A particle in a convex triangle

The vertices are A(0, 0), B(5, 1) and C(4, 3). Bound the lowest eigenvalue λ of the continuum −∇² with hard walls.

Bounds are rounded outwards (lower ones down, upper ones up), and mean energies are rounded up. Gaps come from the printed bounds.

Each side has a linear function d that vanishes on it, and a point's distance from it is d/|∇d|.

side | function | length | value at (7/2, 3/2) | length/distance
AB | d₁ = 5y − x | √26 | 4 | 13/2
BC | d₂ = 11 − 2x − y | √5 | 5/2 | 2
CA | d₃ = 3x − 4y | 5 | 9/2 | 50/9

The area is S = 5.5, the perimeter P = 12.335, and the last column adds up to Q = 14.056. As d₁ + d₂ + d₃ = 11, the inradius is R ≤ 11/(√26 + √5 + 5) ≤ 0.8918. With j = 2.4048255… the first zero of J₀, the classical inequalities for convex regions give:

name | inequality | bound
Hersch | λ ≥ (π/2R)² | 3.102
Makai | λ ≥ (πP/4S)² | 3.102
Faber–Krahn | λ ≥ πj²/S | 3.303
Pólya–Szegő | λ ≤ j²Q/2S | 7.390
Pólya | λ ≤ (πP/2S)² | 12.42

Next, |∇ψ|² = (1/10)(∂xψ + 3∂yψ)² + (1/10)(3∂xψ − ∂yψ)². The longest chords in these directions are (11/14)×(1, 3) (between C and (45/14, 9/14)) and (11/13)×(3, −1) (between B and (32/13, 24/13)). On a chord t×v, the squared derivative along v costs at least π²/t², so λ ≥ π²(98/605 + 169/1210) ≥ 2.977.

Barta's bound is the infimum of −∇²φ/φ for a positive φ. With φ = d₁ d₂^0.9 d₃ that ratio is

0.45/d₂² + 5.4/(d₁d₂) + 46/(d₁d₃) + 3.6/(d₂d₃).

Exact Bernstein coefficients on 15 triangles show it to be at least 3.37. At (3.7, 1.7), where d = (4.8, 1.9, 4.3), it is 3.386. This bound is at least as good as Faber–Krahn's.

Crouzeix–Raviart elements prove λ₂ ≥ 8.95, so Temple's bound is mean − variance/(8.95 − mean). The trial states are d₁d₂d₃ times a polynomial. The mean energy and variance below belong to the polynomial that is best for Temple, and Rayleigh's upper bound has its own.

degree | terms | mean | variance | Temple | Rayleigh | gap/Rayleigh | time
0 | 1 | 6.480 | 34.1 | no bound | 6.480 | – | 5 ms
1 | 3 | 5.310 | 7.03 | 3.378 | 5.263 | 36% | 6 ms
2 | 6 | 5.341 | 2.72 | 4.587 | 5.198 | 12% | 8 ms
4 | 15 | 5.089 | 0.060 | 5.073 | 5.086 | 0.26% | 20 ms
6 | 28 | 5.08453 | 0.00453 | 5.08335 | 5.08413 | 0.015% | 30 ms
8 | 45 | 5.08413 | 0.00079 | 5.08392 | 5.08412 | 0.0039% | 40 ms

Lehmann–Goerisch with 341 quintic finite-element functions gives 5.084109 ≤ λ ≤ 5.084110.